# Bounds from the two-particle reduced Hamiltonian: 6 electrons in 5 orbitals of serine

Serine (C₃H₇NO₃, SMILES OCC(N)C(=O)O, with its heavy atoms numbered from the left). Bond lengths in Å: C5–O6 1.20; C5–O7 1.33. We keep 6 electrons in 5 localized RHF/6-31G orbitals, and freeze the other 50. Filled in the mean field: 1 = π(C5–O6), 2 = σ(C5–O7), 3 = p(O7). Empty: 4 = π*(C5–O6), 5 = σ*(C5–O7).

H = Σ h_pq E_pq + ½ Σ (pq|rs) (E_pq E_rs − δ_qr E_ps), where E_pq = a†_p↑ a_q↑ + a†_p↓ a_q↓. It is defined by these rounded integrals, in units of 5 millihartree, with h_pq = h_qp and (pq|rs) = (qp|rs) = (rs|pq). Any others are zero.
h11 = −469, h22 = −769, h33 = −611, h44 = −444, h55 = −496, h13 = −17, h14 = −35, h15 = −1, h25 = 48, h34 = 26, h45 = −1
(11|11) = 120, (11|22) = 68, (11|33) = 54, (11|44) = 102, (11|55) = 77, (22|22) = 169, (22|33) = 128, (22|44) = 92, (22|55) = 143, (33|33) = 144, (33|44) = 73, (33|55) = 111, (44|44) = 110, (44|55) = 100, (55|55) = 136
(12|12) = 1, (13|13) = 2, (14|14) = 29, (15|15) = 2, (23|23) = 12, (24|24) = 4, (25|25) = 35, (34|34) = 10, (35|35) = 5, (45|45) = 6
(11|13) = −3, (11|14) = −21, (11|25) = 13, (11|34) = 11, (22|13) = 4, (22|14) = 18, (22|25) = −17, (22|34) = −10, (33|14) = 11, (33|25) = −30, (33|34) = −23, (44|13) = 2, (44|14) = 4, (44|25) = 15, (44|34) = 9, (55|13) = 4, (55|14) = 17, (55|25) = −4, (55|34) = −4
(12|15) = 1, (12|23) = 2, (12|24) = 2, (12|35) = 1, (12|45) = 3, (13|14) = 6, (13|25) = 3, (13|34) = 1, (14|25) = 5, (15|23) = 2, (15|24) = 2, (15|35) = 1, (15|45) = 3, (23|24) = 1, (23|35) = −5, (23|45) = 5, (24|35) = 3, (24|45) = 4, (25|34) = 14

Proved bounds are rounded outwards, and the gaps between them come from the printed numbers. Means, estimates and other approximate numbers below are rounded one at a time, so a list of them can miss its exact total in the last digit, and one that shows as zero may just be small. The bounds and gains that are used to compare choices come from unrounded coefficients, so a proof with rounded ones can differ from them. Choices that are combined are tuned again together, so their gains do not simply add.

The aim is to bound the lowest energy E of 6 electrons from below, with a proof that diagonalizes only a two-particle matrix.

## A trial state

H is small enough to diagonalize numerically, so we use the ground state and its energy to choose a short trial state, allowing up to nine configurations and 36 determinants in all. For an upper bound, mix these configurations, where |↑22↓0⟩ means a†_1↑ a†_2↑ a†_2↓ a†_3↑ a†_3↓ a†_4↓ acting on the vacuum, and so on:
φ1 = |22200⟩
φ2 = |02220⟩
φ3 = |20202⟩
φ4 = |2↑↑↓↓⟩ − |2↑↓↑↓⟩ − |2↓↑↓↑⟩ + |2↓↓↑↑⟩
φ5 = |↑22↓0⟩ − |↓22↑0⟩
φ6 = |22020⟩
φ7 = |22↑↓0⟩ − |22↓↑0⟩
φ8 = |↑↓2↑↓⟩ − |↑↓2↓↑⟩ − |↓↑2↑↓⟩ + |↓↑2↓↑⟩
φ9 = |00222⟩
The determinant |22200⟩ has the energy −2·469 − 2·769 − 2·611 + 120 + 169 + 144 + 4·68 + 4·54 + 4·128 − 2·1 − 2·2 − 2·12 = −2295. By the Slater–Condon rules, the lower triangle of ⟨φi|H + 2295|φj⟩ is
φ1: 0
φ2: 29, 190
φ3: 35, 0, 493
φ4: 50, 0, 46, 1614
φ5: −2, 48, 0, −10, 222
φ6: 10, 2, 0, 46, −2, 310
φ7: −4, −12, 0, 166, 24, 60, 222
φ8: −14, 2, 2, −26, −12, 0, 10, 1184
φ9: 0, 35, 29, 0, 0, 0, 0, −14, 677
Take ψ = 100 φ1 − 15 φ2 − 7 φ3 − 3 φ4 + 3 φ5 − 3 φ6 + 3 φ7 + φ8 + φ9. Then ⟨ψ|H + 2295|ψ⟩ = −93468 and ⟨ψ|ψ⟩ = 10360, so E ≤ −2295 − 93468/10360 ≤ −2304.02.

## Putting every pair in the lowest pair state

Each of N particles belongs to N − 1 pairs, so H is the sum over all pairs of M/(N − 1), where M = h(1) + h(2) + (N − 1) v(1, 2) is Coleman's reduced Hamiltonian for two particles, and v is the repulsion. If M's lowest eigenvalue is m, then M − m is a sum of projectors on pair states, each of which contributes the square of an operator that removes a pair. There are N(N − 1)/2 pairs, so E ≥ N m/2.

Write s12 for the singlet pair state of orbitals 1 and 2, t12 for their triplets, and so on. The diagonal of M is 2 h_pp + (N − 1)(pp|pp) for s_pp, and h_pp + h_qq + (N − 1)((pp|qq) ± (pq|pq)) for s_pq and t_pq. All eigenvalues below include the off-diagonal elements too, and were bounded in exact arithmetic.

With N = 6 electrons, the diagonal is
s11 −338, s12 −893, s13 −800, s14 −258, s15 −570, s22 −693, s23 −680, s24 −733, s25 −375, s33 −502, s34 −640, s35 −527, s44 −338, s45 −410, s55 −312
t12 −903, t13 −820, t14 −548, t15 −590, t23 −800, t24 −773, t25 −725, t34 −740, t35 −577, t45 −470
Its lowest singlet and triplet eigenvalues are at least −945.35 and −946.94, so E ≥ −3·946.94 = −2840.82.

The same can be done with the 4 holes. The completely filled state has the energy −1319. Holes repel each other as electrons do, and their one-particle matrix is minus the Fock matrix of that state, h′_pq = −h_pq − Σ_r (2 (pq|rr) − (pr|rq)):
h′11 = −219, h′22 = −210, h′33 = −236, h′44 = −351, h′55 = −454, h′13 = 3, h′14 = −34, h′15 = 1, h′25 = −23, h′34 = 1, h′45 = 1

With N = 4 holes, the diagonal is
s11 −78, s12 −222, s13 −287, s14 −177, s15 −436, s22 87, s23 −26, s24 −273, s25 −130, s33 −40, s34 −338, s35 −342, s44 −372, s45 −487, s55 −500
t12 −228, t13 −299, t14 −351, t15 −448, t23 −98, t24 −297, t25 −340, t34 −398, t35 −372, t45 −523
Its lowest singlet and triplet eigenvalues are at least −523.7 and −527.28, so E ≥ −1319 − 2·527.28 = −2373.56.

Holes do better, so go on with holes. The bound is still about 69.5 below the upper bound.

## Limits on how the pairs can be distributed

From now on let s12 and t12 also stand for the mean numbers of hole pairs in those states, and n1 for the mean number of holes in orbital 1. Counting pairs gives 3 n1 = 2 s11 + Σ_q (s1q + t1q), over q ≠ 1. The bound lets all 6 pairs sit in one state, which fermions can't do. None of these quantities can be negative:
- 3 − Σ s, summed over all singlet states, which is half the excess of the total spin squared over its least value.
- 1 − n_p + s_pp, 2 − n_p − n_q + 2 s_pq and 6 − 3 n_p − 3 n_q + 2 t_pq, from squaring the operators that add a pair of holes (the D condition).
- n_p − 2 s_pp, n_p + s_pq − t_pq and 3 n_p − 3 s_pq − t_pq, from squaring the operators that flip a spin in p, or move a particle from p to q without or with a spin matrix (the G condition).
Subtracting any positive multiples of them from H only lowers it, and changes only the diagonal of M and a constant. Subtracting x s_pq or x t_pq lowers that element by 3x, and subtracting x n_p lowers each element by x for each of its particles in p.

Optimizing all 71 quantities together shows that they could raise the bound to about −2334.83 (computed, not proved), and we look for a short proof that comes close to that. We add a few quantities at a time, and stop when the rest would close little of the gap to the upper bound.

## Round 1

The bound so far would be reached by about these numbers of pairs, after sharing out any under 0.1 among the rest:
t45 = 6
They imply n ≈ (0.00, 0.00, 0.00, 2.00, 2.00), against (0.05, 0.01, 0.01, 1.95, 1.99) in ψ. By itself a quantity can help only if it is negative for these numbers, and it can be used most heavily if it is nearly zero in ψ. Each table has a selection of the quantities not yet subtracted. Of those that are clearly negative, it has up to seven that are most negative compared with their effect on M, and any with Σ s. Of those that are clearly positive, it has the one that is smallest in ψ. The last column is what each quantity would add alone, with the best multiples (computed, not proved).

| quantity | for these numbers | in ψ | gain |
| --- | --- | --- | --- |
| 3 − Σ s | 3.00 | 0.00 | 0.0 |
| 1 − n4 + s44 | −1.00 | 0.02 | 3.5 |
| 1 − n5 + s55 | −1.00 | 0.00 | 1.8 |
| 2 − n4 − n5 + 2 s45 | −2.00 | 0.00 | 7.5 |
| n4 + s45 − t45 | −4.00 | 0.01 | 7.0 |
| n5 + s45 − t45 | −4.00 | 0.05 | 3.6 |

Optimizing these together, and leaving out those that add little, leads us to subtract
21(3 − Σ s) + 38.5(1 − n4 + s44) + 15.1(n4 + s45 − t45)

This leaves the constant 101.5 to pay, and the diagonal of M becomes
s11 −15, s12 −159, s13 −224, s14 −90.6, s15 −373, s22 150, s23 37, s24 −186.6, s25 −67, s33 23, s34 −251.6, s35 −279, s44 −377.7, s45 −445.9, s55 −437
t12 −228, t13 −299, t14 −327.6, t15 −448, t23 −98, t24 −273.6, t25 −340, t34 −374.6, t35 −372, t45 −454.3
Its lowest singlet and triplet eigenvalues are at least −463.25 and −463.24, so E ≥ −1319 − 2·463.25 − 101.5 = −2347.

## Round 2

The bound so far would be reached by about these numbers of pairs, after sharing out any under 0.1 among the rest:
s44 = 0.12, s45 = 1.02, s55 = 1.83, t15 = 0.85, t45 = 2.18
They imply n ≈ (0.28, 0.00, 0.00, 1.15, 2.57).

| quantity | for these numbers | in ψ | gain |
| --- | --- | --- | --- |
| n1 − 2 s11 | 0.28 | 0.00 | 0.0 |
| n5 − 2 s55 | −1.09 | 0.00 | 7.0 |
| 2 − n1 − n5 + 2 s15 | −0.85 | 0.01 | 4.3 |
| 6 − 3 n1 − 3 n5 + 2 t15 | −0.86 | 0.04 | 7.2 |
| 2 − n2 − n5 + 2 s25 | −0.57 | 0.01 | 9.3 |
| 6 − 3 n2 − 3 n5 + 2 t25 | −1.71 | 0.00 | 10.8 |
| 6 − 3 n3 − 3 n5 + 2 t35 | −1.71 | 0.04 | 10.3 |
| 3 n4 − 3 s45 − t45 | −1.80 | 0.03 | 11.1 |

Optimizing these together with the ones subtracted earlier, and leaving out those that add little, leads us to subtract, in all,
17.7(3 − Σ s) + 23.7(n4 + s45 − t45) + 10.7(3 n4 − 3 s45 − t45)

This leaves the constant 53.1 to pay, and the diagonal of M becomes
s11 −24.9, s12 −168.9, s13 −233.9, s14 −179.7, s15 −382.9, s22 140.1, s23 27.1, s24 −275.7, s25 −76.9, s33 13.1, s34 −340.7, s35 −288.9, s44 −430.5, s45 −464.5, s55 −446.9
t12 −228, t13 −299, t14 −406.8, t15 −448, t23 −98, t24 −352.8, t25 −340, t34 −453.8, t35 −372, t45 −475.6
Its lowest singlet and triplet eigenvalues are at least −481.92 and −481.86, so E ≥ −1319 − 2·481.92 − 53.1 = −2335.94.

## Where the slack is

As we saw, all the quantities together give about −2334.83. They only change the diagonal of M. The full D, Q and G conditions, whose squares also mix different orbitals, would give about −2304.65 with the same limit on the spin (both computed, not proved).

The lower bound is at most 31.92 below the upper bound. Evaluating each nonnegative part in ψ shows where that slack lies.

| part | slack |
| --- | --- |
| 17.7(3 − Σ s) | 0.00 |
| 23.7(n4 + s45 − t45) | 0.28 |
| 10.7(3 n4 − 3 s45 − t45) | 0.36 |
| the pairs above the lowest eigenvalue of M | 31.27 |
| rounding of the total and of the rows above | 0.01 |

## Result

So −2335.94 ≤ E ≤ −2304.02 is proved for this Hamiltonian. The window is 31.92 wide (about 160 millihartree). Diagonalizing in floating point gives E ≈ −2304.44, which isn't part of the proof.

# The same method for 6 electrons in 5 orbitals of serine with its C5–O7 bond stretched to 1.75 Å

Serine (C₃H₇NO₃, SMILES OCC(N)C(=O)O, with its heavy atoms numbered from the left), with its C5–O7 bond stretched from 1.33 to 1.75 Å. Bond lengths in Å: C5–O6 1.20. We keep 6 electrons in 5 localized RHF/6-31G orbitals, and freeze the other 50. Filled in the mean field: 1 = π(C5–O6), 2 = σ(C5–O7), 3 = p(O7). Empty: 4 = π*(C5–O6), 5 = σ*(C5–O7).

H = Σ h_pq E_pq + ½ Σ (pq|rs) (E_pq E_rs − δ_qr E_ps), where E_pq = a†_p↑ a_q↑ + a†_p↓ a_q↓. It is defined by these rounded integrals, in units of 5 millihartree, with h_pq = h_qp and (pq|rs) = (qp|rs) = (rs|pq). Any others are zero.
h11 = −441, h22 = −609, h33 = −560, h44 = −393, h55 = −472, h13 = −6, h14 = −21, h15 = −1, h25 = 49, h34 = 17
(11|11) = 119, (11|22) = 60, (11|33) = 45, (11|44) = 104, (11|55) = 78, (22|22) = 131, (22|33) = 115, (22|44) = 75, (22|55) = 113, (33|33) = 149, (33|44) = 55, (33|55) = 93, (44|44) = 112, (44|55) = 93, (55|55) = 117
(12|12) = 1, (14|14) = 32, (15|15) = 2, (23|23) = 8, (24|24) = 3, (25|25) = 34, (34|34) = 3, (35|35) = 3, (45|45) = 5
(11|13) = −2, (11|14) = −20, (11|25) = 16, (11|34) = 7, (22|13) = 1, (22|14) = 14, (22|25) = −16, (22|34) = −6, (33|13) = −1, (33|14) = 8, (33|25) = −34, (33|34) = −15, (44|13) = 1, (44|14) = 3, (44|25) = 21, (44|34) = 7, (55|13) = 1, (55|14) = 13, (55|25) = 4, (55|34) = −1
(12|15) = 1, (12|23) = 1, (12|24) = 2, (12|45) = 2, (13|14) = 4, (13|25) = 1, (14|25) = 5, (15|23) = 1, (15|24) = 2, (15|45) = 2, (23|24) = 1, (23|35) = −4, (23|45) = 2, (24|35) = 1, (24|45) = 3, (25|34) = 8

The aim is to bound the lowest energy E of 6 electrons from below, with a proof that diagonalizes only a two-particle matrix.

## A trial state

H is small enough to diagonalize numerically, so we use the ground state and its energy to choose a short trial state, allowing up to nine configurations and 36 determinants in all. For an upper bound, mix these configurations, where |↑22↓0⟩ means a†_1↑ a†_2↑ a†_2↓ a†_3↑ a†_3↓ a†_4↓ acting on the vacuum, and so on:
φ1 = |22200⟩
φ2 = |02220⟩
φ3 = |20202⟩
φ4 = |2↑↑↓↓⟩ − |2↑↓↑↓⟩ − |2↓↑↓↑⟩ + |2↓↓↑↑⟩
φ5 = |↑↓2↑↓⟩ − |↑↓2↓↑⟩ − |↓↑2↑↓⟩ + |↓↑2↓↑⟩
φ6 = |00222⟩
φ7 = |↑22↓0⟩ − |↓22↑0⟩
φ8 = |22↑↓0⟩ − |22↓↑0⟩
The determinant |22200⟩ has the energy −2·441 − 2·609 − 2·560 + 119 + 131 + 149 + 4·60 + 4·45 + 4·115 − 2·1 − 2·8 = −1959. By the Slater–Condon rules, the lower triangle of ⟨φi|H + 1959|φj⟩ is
φ1: 0
φ2: 32, 179
φ3: 34, 0, 252
φ4: 30, 0, 28, 1090
φ5: −14, −2, −2, −16, 674
φ6: 0, 34, 32, 0, −14, 429
φ7: 2, 48, 0, −4, −14, 0, 220
φ8: −2, −8, 0, 206, 4, 0, 14, 174
Take ψ = 100 φ1 − 18 φ2 − 13 φ3 − 3 φ4 + 2 φ5 + 2 φ6 + 3 φ7 + 3 φ8. Then ⟨ψ|H + 1959|ψ⟩ = −118272 and ⟨ψ|ψ⟩ = 10585, so E ≤ −1959 − 118272/10585 ≤ −1970.17.

## Putting every pair in the lowest pair state

All eigenvalues below include the off-diagonal elements too, and were bounded in exact arithmetic.

With N = 6 electrons, the diagonal is
s11 −287, s12 −745, s13 −776, s14 −154, s15 −513, s22 −563, s23 −554, s24 −612, s25 −346, s33 −375, s34 −663, s35 −552, s44 −226, s45 −375, s55 −359
t12 −755, t13 −776, t14 −474, t15 −533, t23 −634, t24 −642, t25 −686, t34 −693, t35 −582, t45 −425
Its lowest singlet and triplet eigenvalues are at least −815.98 and −817.58, so E ≥ −3·817.58 = −2452.74.

The same can be done with the 4 holes. The completely filled state has the energy −1180. Holes repel each other as electrons do, and their one-particle matrix is minus the Fock matrix of that state, h′_pq = −h_pq − Σ_r (2 (pq|rr) − (pr|rq)):
h′11 = −217, h′22 = −202, h′33 = −191, h′44 = −330, h′55 = −355, h′13 = 4, h′14 = −28, h′15 = 1, h′25 = −43, h′34 = −4

With N = 4 holes, the diagonal is
s11 −77, s12 −236, s13 −273, s14 −139, s15 −332, s22 −11, s23 −24, s24 −298, s25 −116, s33 65, s34 −347, s35 −258, s44 −324, s45 −391, s55 −359
t12 −242, t13 −273, t14 −331, t15 −344, t23 −72, t24 −316, t25 −320, t34 −365, t35 −276, t45 −421
Its lowest singlet and triplet eigenvalues are at least −404.63 and −424.24, so E ≥ −1180 − 2·424.24 = −2028.48.

Holes do better, so go on with holes. The bound is still about 58.3 below the upper bound.

## Limits on how the pairs can be distributed

From now on let s12 and t12 also stand for the mean numbers of hole pairs in those states, and n1 for the mean number of holes in orbital 1. Counting pairs gives 3 n1 = 2 s11 + Σ_q (s1q + t1q), over q ≠ 1. None of these quantities can be negative:
- 3 − Σ s, summed over all singlet states, which is half the excess of the total spin squared over its least value.
- 1 − n_p + s_pp, 2 − n_p − n_q + 2 s_pq and 6 − 3 n_p − 3 n_q + 2 t_pq, from squaring the operators that add a pair of holes (the D condition).
- n_p − 2 s_pp, n_p + s_pq − t_pq and 3 n_p − 3 s_pq − t_pq, from squaring the operators that flip a spin in p, or move a particle from p to q without or with a spin matrix (the G condition).
Subtracting x s_pq or x t_pq lowers that element by 3x, and subtracting x n_p lowers each element by x for each of its particles in p.

Optimizing all 71 quantities together shows that they could raise the bound to about −1994.81 (computed, not proved), and we look for a short proof that comes close to that.

## Round 1

The bound so far would be reached by about these numbers of pairs, after sharing out any under 0.1 among the rest:
t45 = 6
They imply n ≈ (0.00, 0.00, 0.00, 2.00, 2.00), against (0.07, 0.04, 0.01, 1.93, 1.96) in ψ. The last column is what each quantity would add alone, with the best multiples (computed, not proved).

| quantity | for these numbers | in ψ | gain |
| --- | --- | --- | --- |
| 3 − Σ s | 3.00 | 0.00 | 0.0 |
| 1 − n4 + s44 | −1.00 | 0.03 | 25.8 |
| 1 − n5 + s55 | −1.00 | 0.02 | 16.9 |
| 2 − n4 − n5 + 2 s45 | −2.00 | 0.01 | 6.8 |
| n4 + s45 − t45 | −4.00 | 0.04 | 13.5 |
| n5 + s45 − t45 | −4.00 | 0.07 | 13.6 |

Optimizing these together, and leaving out those that add little, leads us to subtract
19.4(1 − n4 + s44) + 3.3(n4 + s45 − t45)

This leaves the constant 19.4 to pay, and the diagonal of M becomes
s11 −77, s12 −236, s13 −273, s14 −122.9, s15 −332, s22 −11, s23 −24, s24 −281.9, s25 −116, s33 65, s34 −330.9, s35 −258, s44 −350, s45 −384.8, s55 −359
t12 −242, t13 −273, t14 −314.9, t15 −344, t23 −72, t24 −299.9, t25 −320, t34 −348.9, t35 −276, t45 −395
Its lowest singlet and triplet eigenvalues are at least −398.63 and −398.62, so E ≥ −1180 − 2·398.63 − 19.4 = −1996.66.

## Where the slack is

As we saw, all the quantities together give about −1994.81. They only change the diagonal of M. The full D, Q and G conditions, whose squares also mix different orbitals, would give about −1970.79 with the same limit on the spin (both computed, not proved).

The lower bound is at most 26.49 below the upper bound.

| part | slack |
| --- | --- |
| 19.4(1 − n4 + s44) | 0.60 |
| 3.3(n4 + s45 − t45) | 0.12 |
| the pairs above the lowest eigenvalue of M | 25.76 |
| rounding of the total and of the rows above | 0.01 |

## Result

So −1996.66 ≤ E ≤ −1970.17 is proved for this Hamiltonian. The window is 26.49 wide (about 132 millihartree). Diagonalizing in floating point gives E ≈ −1970.51, which isn't part of the proof.

# The same method for 6 electrons in 5 orbitals of serine with its C5–O7 bond stretched to 2.05 Å

Serine (C₃H₇NO₃, SMILES OCC(N)C(=O)O, with its heavy atoms numbered from the left), with its C5–O7 bond stretched from 1.33 to 2.05 Å. Bond lengths in Å: C5–O6 1.20. We keep 6 electrons in 5 localized RHF/6-31G orbitals, and freeze the other 50. Filled in the mean field: 1 = π(C5–O6), 2 = σ(C5–O7), 3 = p(O7). Empty: 4 = π*(C5–O6), 5 = σ*(O6–C5–O7).

H = Σ h_pq E_pq + ½ Σ (pq|rs) (E_pq E_rs − δ_qr E_ps), where E_pq = a†_p↑ a_q↑ + a†_p↓ a_q↓. It is defined by these rounded integrals, in units of 5 millihartree, with h_pq = h_qp and (pq|rs) = (qp|rs) = (rs|pq). Any others are zero.
h11 = −425, h22 = −548, h33 = −537, h44 = −367, h55 = −442, h13 = −2, h14 = −12, h15 = −1, h25 = 51, h34 = 12
(11|11) = 120, (11|22) = 54, (11|33) = 40, (11|44) = 104, (11|55) = 79, (22|22) = 118, (22|33) = 111, (22|44) = 66, (22|55) = 97, (33|33) = 151, (33|44) = 47, (33|55) = 82, (44|44) = 113, (44|55) = 91, (55|55) = 107
(12|12) = 1, (14|14) = 32, (15|15) = 2, (23|23) = 7, (24|24) = 2, (25|25) = 31, (34|34) = 1, (35|35) = 3, (45|45) = 5
(11|13) = −1, (11|14) = −21, (11|15) = −1, (11|25) = 17, (11|34) = 5, (22|13) = 1, (22|14) = 11, (22|25) = −18, (22|34) = −4, (33|13) = −1, (33|14) = 6, (33|25) = −36, (33|34) = −10, (44|14) = 3, (44|25) = 22, (44|34) = 5, (55|13) = 1, (55|14) = 10, (55|25) = 7
(12|15) = 1, (12|23) = 1, (12|24) = 1, (12|45) = 2, (13|14) = 2, (13|25) = 1, (14|15) = 1, (14|25) = 5, (15|23) = 1, (15|24) = 1, (15|45) = 2, (23|35) = −4, (23|45) = 1, (24|35) = 1, (24|45) = 3, (25|34) = 5

The aim is to bound the lowest energy E of 6 electrons from below, with a proof that diagonalizes only a two-particle matrix.

## A trial state

H is small enough to diagonalize numerically, so we use the ground state and its energy to choose a short trial state, allowing up to nine configurations and 36 determinants in all. For an upper bound, mix these configurations, where |2↑20↓⟩ means a†_1↑ a†_1↓ a†_2↑ a†_3↑ a†_3↓ a†_5↓ acting on the vacuum, and so on:
φ1 = |22200⟩
φ2 = |02220⟩
φ3 = |20202⟩
φ4 = |2↑20↓⟩ − |2↓20↑⟩
φ5 = |00222⟩
φ6 = |2↑↑↓↓⟩ − |2↑↓↑↓⟩ − |2↓↑↓↑⟩ + |2↓↓↑↑⟩
φ7 = |↑22↓0⟩ − |↓22↑0⟩
φ8 = |↑↓2↑↓⟩ − |↑↓2↓↑⟩ − |↓↑2↑↓⟩ + |↓↑2↓↑⟩
The determinant |22200⟩ has the energy −2·425 − 2·548 − 2·537 + 120 + 118 + 151 + 4·54 + 4·40 + 4·111 − 2·1 − 2·7 = −1827. By the Slater–Condon rules, the lower triangle of ⟨φi|H + 1827|φj⟩ is
φ1: 0
φ2: 32, 181
φ3: 31, 0, 191
φ4: −4, 0, 46, 222
φ5: 0, 31, 32, 0, 368
φ6: 18, 0, 18, 24, 0, 958
φ7: 0, 48, 0, 16, 0, −4, 220
φ8: −12, −2, −2, 0, −12, −8, −10, 538
Take ψ = 50 φ1 − 9 φ2 − 8 φ3 + 2 φ4 + φ5 − φ6 + 2 φ7 + φ8. Then ⟨ψ|H + 1827|ψ⟩ = −30797 and ⟨ψ|ψ⟩ = 2670, so E ≤ −1827 − 30797/2670 ≤ −1838.53.

## Putting every pair in the lowest pair state

All eigenvalues below include the off-diagonal elements too, and were bounded in exact arithmetic.

With N = 6 electrons, the diagonal is
s11 −250, s12 −698, s13 −762, s14 −112, s15 −462, s22 −506, s23 −495, s24 −575, s25 −350, s33 −319, s34 −664, s35 −554, s44 −169, s45 −329, s55 −349
t12 −708, t13 −762, t14 −432, t15 −482, t23 −565, t24 −595, t25 −660, t34 −674, t35 −584, t45 −379
Its lowest singlet and triplet eigenvalues are at least −770.26 and −773.77, so E ≥ −3·773.77 = −2321.31.

The same can be done with the 4 holes. The completely filled state has the energy −1113. Holes repel each other as electrons do, and their one-particle matrix is minus the Fock matrix of that state, h′_pq = −h_pq − Σ_r (2 (pq|rr) − (pr|rq)):
h′11 = −214, h′22 = −185, h′33 = −163, h′44 = −322, h′55 = −322, h′13 = 1, h′14 = −21, h′15 = 2, h′25 = −46, h′34 = −7, h′45 = 1

With N = 4 holes, the diagonal is
s11 −68, s12 −234, s13 −257, s14 −128, s15 −293, s22 −16, s23 6, s24 −303, s25 −123, s33 127, s34 −341, s35 −230, s44 −305, s45 −356, s55 −323
t12 −240, t13 −257, t14 −320, t15 −305, t23 −36, t24 −315, t25 −309, t34 −347, t35 −248, t45 −386
Its lowest singlet and triplet eigenvalues are at least −371.75 and −389.2, so E ≥ −1113 − 2·389.2 = −1891.4.

Holes do better, so go on with holes. The bound is still about 52.9 below the upper bound.

## Limits on how the pairs can be distributed

From now on let s12 and t12 also stand for the mean numbers of hole pairs in those states, and n1 for the mean number of holes in orbital 1. Counting pairs gives 3 n1 = 2 s11 + Σ_q (s1q + t1q), over q ≠ 1. None of these quantities can be negative:
- 3 − Σ s, summed over all singlet states, which is half the excess of the total spin squared over its least value.
- 1 − n_p + s_pp, 2 − n_p − n_q + 2 s_pq and 6 − 3 n_p − 3 n_q + 2 t_pq, from squaring the operators that add a pair of holes (the D condition).
- n_p − 2 s_pp, n_p + s_pq − t_pq and 3 n_p − 3 s_pq − t_pq, from squaring the operators that flip a spin in p, or move a particle from p to q without or with a spin matrix (the G condition).
Subtracting x s_pq or x t_pq lowers that element by 3x, and subtracting x n_p lowers each element by x for each of its particles in p.

Optimizing all 71 quantities together shows that they could raise the bound to about −1860.73 (computed, not proved), and we look for a short proof that comes close to that.

## Round 1

The bound so far would be reached by about these numbers of pairs, after sharing out any under 0.1 among the rest:
t24 = 0.13, t45 = 5.87
They imply n ≈ (0.00, 0.04, 0.00, 2.00, 1.96), against (0.07, 0.05, 0.00, 1.93, 1.95) in ψ. The last column is what each quantity would add alone, with the best multiples (computed, not proved).

| quantity | for these numbers | in ψ | gain |
| --- | --- | --- | --- |
| 3 − Σ s | 3.00 | 0.00 | 0.0 |
| 1 − n4 + s44 | −1.00 | 0.03 | 21.2 |
| 1 − n5 + s55 | −0.96 | 0.02 | 17.6 |
| 2 − n2 − n4 + 2 s24 | −0.04 | 0.07 | 0.4 |
| n2 + s24 − t24 | −0.09 | 0.00 | 0.7 |
| 2 − n4 − n5 + 2 s45 | −1.96 | 0.00 | 6.3 |
| n4 + s45 − t45 | −3.87 | 0.05 | 12.2 |
| n5 + s45 − t45 | −3.91 | 0.07 | 12.5 |

Optimizing these together, and leaving out those that add little, leads us to subtract
16.5(1 − n4 + s44) + 3(n5 + s45 − t45)

This leaves the constant 16.5 to pay, and the diagonal of M becomes
s11 −68, s12 −234, s13 −257, s14 −111.5, s15 −296, s22 −16, s23 6, s24 −286.5, s25 −126, s33 127, s34 −324.5, s35 −233, s44 −321.5, s45 −351.5, s55 −329
t12 −240, t13 −257, t14 −303.5, t15 −308, t23 −36, t24 −298.5, t25 −312, t34 −330.5, t35 −251, t45 −363.5
Its lowest singlet and triplet eigenvalues are at least −367 and −367.04, so E ≥ −1113 − 2·367.04 − 16.5 = −1863.58.

## Where the slack is

As we saw, all the quantities together give about −1860.73. They only change the diagonal of M. The full D, Q and G conditions, whose squares also mix different orbitals, would give about −1839.22 with the same limit on the spin (both computed, not proved).

The lower bound is at most 25.05 below the upper bound.

| part | slack |
| --- | --- |
| 16.5(1 − n4 + s44) | 0.51 |
| 3(n5 + s45 − t45) | 0.20 |
| the pairs above the lowest eigenvalue of M | 24.34 |

## Result

So −1863.58 ≤ E ≤ −1838.53 is proved for this Hamiltonian. The window is 25.05 wide (about 125 millihartree). Diagonalizing in floating point gives E ≈ −1838.94, which isn't part of the proof.